The order of the low levels of He₃⁴⁺ (line with spacings R and 2R, R = 1.25 bohr)

Two electrons move in the continuum around fixed nuclei: He(1), He(2) and He(3) lie on a line in that order, with spacings R and 2R, where R = 1.25. In atomic units Ĥ = h₁ + h₂ + 1/r₁₂, with h = −∇²/2 − 2/r_He(1) − 2/r_He(2) − 2/r_He(3). Energies omit the nuclear repulsion, 4/1.25 + 4/2.5 + 4/3.75 ≈ 5.867. The point group is C∞v, of whose rotations about the z axis only multiples of 45° are used to sort the states. Levels are numbered 1¹Σ⁺, 2¹Σ⁺, … in each sector. How much of their order can be proved?

Bounds are rounded outwards (lower ones down, upper ones up). Gaps come from the printed numbers.

The states of h below −1.16 are counted by the eigenvalues above 1 of its Birman–Schwinger kernel. Expanding that in 1518 Sturmians, with a bound on the rest, shows that eigenvalue number 18 is at most 0.973, so there are only 17: 7×σ + 4×π + δ. Gaussian orbitals |i⟩ approximate those, and 5×σ + 3×π + δ more allow for correlation. Bounds on their residuals prove h ≥ Σ eᵢ|i⟩⟨i| − 1.16(1 − P), where P projects on all 30. These are the main ones used below, with their radius about the centre of charge, their mean inverse distance from each kind of centre (which shows where they sit) and their e:

orbital | √⟨r²⟩ | ⟨1/r_He(1)⟩ | ⟨1/r_He(2)⟩ | ⟨1/r_He(3)⟩ | e
1σ | 1.25 | 1.36 | 1.67 | 0.34 | −4.648
2σ | 1.69 | 1.24 | 1.04 | 0.72 | −3.500
3σ | 2.05 | 0.63 | 0.70 | 1.60 | −3.300
1π | 1.82 | 0.65 | 0.75 | 0.35 | −2.272
4σ | 2.1 | 0.49 | 0.74 | 0.57 | −2.009

Without repulsion a configuration has its bare energy, the sum of its e. A state with an electron outside P is only known to lie above −4.648 − 1.16 = −5.808, a ceiling on every bound from these orbitals. Bazley's projection restores part of the repulsion: by Cauchy–Schwarz, 1/r₁₂ is at least the operator that is (Q r₁₂ Q)⁻¹ on a set Q of configurations and 0 elsewhere, so that replacement lowers every level. Here Q holds all 900 products, and the true Ĥ in the same space gives upper bounds (19 s). Each gap is relative to the level's distance below the one-electron ion at −4.645.

level | leading configuration (uncertified) | its bare energy | lower | upper | gap
1¹Σ⁺ | (1σ)² 96% | −4.648 − 4.648 = −9.296 | −8.277 | −8.215 | 1.7%
1³Σ⁺ | 1σ 2σ 55% | −4.648 − 3.500 = −8.148 | −7.681 | −7.674 | 0.23%
2¹Σ⁺ | 1σ 3σ 61% | −4.648 − 3.300 = −7.948 | −7.655 | −7.646 | 0.30%
2³Σ⁺ | 1σ 3σ 55% | −4.648 − 3.300 = −7.948 | −7.382 | −7.363 | 0.70%
3¹Σ⁺ | 1σ 2σ 59% | −4.648 − 3.500 = −8.148 | −6.971 | −6.874 | 4.4%
4¹Σ⁺ | (2σ)² 60% | −3.500 − 3.500 = −7.000 | −6.497 | −6.484 | 0.71%
3³Σ⁺ | 2σ 3σ 99% | −3.500 − 3.300 = −6.800 | −6.451 | −6.443 | 0.44%
1³Π | 1σ 1π 94% | −4.648 − 2.272 = −6.920 | −6.341 | −6.328 | 0.77%
1¹Π | 1σ 1π 86% | −4.648 − 2.272 = −6.920 | −6.273 | −6.249 | 1.5%
4³Σ⁺ | 1σ 4σ 98% | −4.648 − 2.009 = −6.657 | −6.181 | −6.160 | 1.4%
5¹Σ⁺ | 1σ 4σ 89% | −4.648 − 2.009 = −6.657 | −6.112 | −6.058 | 3.8%

The same calculation puts every other level at −6.023 or above, so exactly 5·1 + 1·2 + 4·3 + 1·6 = 25 states lie lower, counting each level's spin and spatial degeneracy. The proved order is 1¹Σ⁺ < 1³Σ⁺ < 2¹Σ⁺ < 2³Σ⁺ < 3¹Σ⁺ < 4¹Σ⁺ < 3³Σ⁺ < 1³Π < 1¹Π < 4³Σ⁺ < 5¹Σ⁺. Repulsion puts 2³Σ⁺ below 3¹Σ⁺, although 1σ 3σ starts 0.200 above 1σ 2σ.

Separate Temple–Lehmann bounds with correlated Gaussians narrow 1¹Σ⁺ to [−8.2202360, −8.2201505], 1³Σ⁺ to [−7.67544, −7.675246], 2³Σ⁺ to [−7.36510, −7.36475] and 1³Π to [−6.33106, −6.32990].

Where one configuration makes up at least half of both a triplet and a singlet of the same symmetry, the best of these enclosures test Hund's rule. The means are those of the pure configuration in each spin:

configuration | levels | ⟨r₁₂⟩ | ⟨1/r₁₂⟩ | singlet − triplet | lower level
1σ 2σ | 1³Σ⁺, 3¹Σ⁺ | 1.96, 1.50 | 0.620, 1.07 | [0.704246, 0.80144] | triplet
1σ 3σ | 2³Σ⁺, 2¹Σ⁺ | 2.65, 2.53 | 0.454, 0.636 | [−0.29025, −0.28090] | singlet
1σ 1π | 1³Π, 1¹Π | 1.87, 1.68 | 0.629, 0.773 | [0.05690, 0.08206] | triplet
1σ 4σ | 4³Σ⁺, 5¹Σ⁺ | 2.31, 2.26 | 0.511, 0.634 | [0.048, 0.123] | triplet